The transverse-field Ising model on an 8-site fragment of the kagome lattice, at Γ = 1.5

With Pauli matrices on 8 sites, H = C − Γ Σ Xᵢ and C = Σ J ZᵢZⱼ over 10 bonds:
J = 1 on 1–3, 1–4, 2–5, 2–6, 3–4, 4–5, 5–6, 6–7, 6–8, 7–8
Bound the lowest energy E₀.

Bounds are rounded outwards (lower ones down, upper ones up), and the values g(b) are rounded down before they are summed. Errors come from the printed bounds.

C is least, −4, in 54 configurations, such as {4,6} down, which frustrates 1–3, 2–5, 7–8. So −4 − 8×1.5 = −16 ≤ E₀ ≤ −12, the energy with every X = 1. Give each site half of its bonds' energy, of size at most ½Σ|J|. Xᵢ anticommutes with that, so E₀ ≥ −5×√(1.5² + 1²) − 2×√(1.5² + 1.5²) − √(1.5² + 2²) ≥ −15.757. That ignores frustration. Sharing out only 0.5C, and bounding the rest by C's minimum, E₀ ≥ −0.5×4 − 5×√(1.5² + 0.5²) − 2×√(1.5² + 0.75²) − √(1.5² + 1²) ≥ −15.063.

No off-diagonal element is positive, so E₀ ≥ min Hψ/ψ over configurations, for any ψ > 0 (Barta). Take ψ = r^(C/2) with r = 0.77. If flipping site i raises C by 2bᵢ, then Hψ/ψ = Σ g(bᵢ) with g(b) = −b/2 − 1.5×0.77ᵇ, which is at least −2.528 at b = 4, −2.185 at 3, −1.89 at 2, −1.655 at 1, −1.5 at 0, −1.449 at −1, −1.53 at −2, −1.786 at −3, −2.268 at −4. The worst configuration at each value of C:
C | configurations | down spins of the worst | Hψ/ψ
−4 | 54 | {4,6} | g(4) + g(3) + g(1) + 5g(0) ≥ −13.868
−2 | 54 | {1,6} | g(4) + g(2) + 4g(0) + 2g(−1) ≥ −13.316
0 | 54 | {1,3,5} | 2g(3) + 3g(0) + 3g(−2) ≥ −13.46
2 | 54 | {6} | g(4) + 3g(0) + g(−1) + 2g(−2) + g(−3) ≥ −13.323
4 | 18 | {4} | g(3) + 2g(0) + g(−1) + 3g(−2) + g(−4) ≥ −13.492
6 | 18 | {1} | g(2) + g(0) + g(−1) + 3g(−2) + g(−3) + g(−4) ≥ −13.483
8 | 2 | {1,3,4} | 2g(−1) + 5g(−2) + g(−4) ≥ −12.816
10 | 2 | {} | 5g(−2) + 2g(−3) + g(−4) ≥ −13.49
So Barta's bound is E₀ ≥ −13.868.

The eigenvector certifies −13.26425 ≤ E₀ ≤ −13.26424. It has mean X ≈ 0.92, and weight ≈ 0.51 on the 54 minima of C. Optimized Barta and Rayleigh bounds, with sizes counted after symmetry, and errors from that upper end relative to the 1.26424 that it gains below −12:
  log ψ ∝ C (1 parameter): −13.838 (45%) and −13.248 (1.3%)
  a weight per bond (8 parameters): −13.565 (24%) and −13.252 (0.97%)
  + ZᵢZⱼ at distance 2 (13 parameters): −13.362 (7.7%) and −13.26356 (0.054%)
  + all ZᵢZⱼ (17 parameters): −13.330 (5.2%) and −13.26396 (0.022%)
  + any function of each bᵢ (21 parameters): −13.282 (1.4%) and −13.26420 (<0.01%)
Minimizing ⟨H⟩ subject only to ⟨O†O⟩ ≥ 0 needs no enumeration. It gives −13.341 (6.1%; 57 moments) with O spanned by 1 and single Paulis, −13.341 (6.1%; 111 moments) with bond ZZ too and −13.26432 (<0.01%; 535 moments, 0.2 s) with all bond strings.

The two simple lower bounds at other fields, each retuned, with wC shared out among the sites and the rest bounded by C's minimum:
Γ | w | anticommutation ≥ | r | Barta ≥ | E₀ ≤
0.25 | 0.1 | −5.85 | 0.48 | −5.42 | −5.11
1 | 0.35 | −11.38 | 0.7 | −10.29 | −9.68
3 | 1 | −26.13 | 0.861 | −25.15 | −24.72
10 | 1 | −80.68 | 0.9525 | −80.41 | −80.23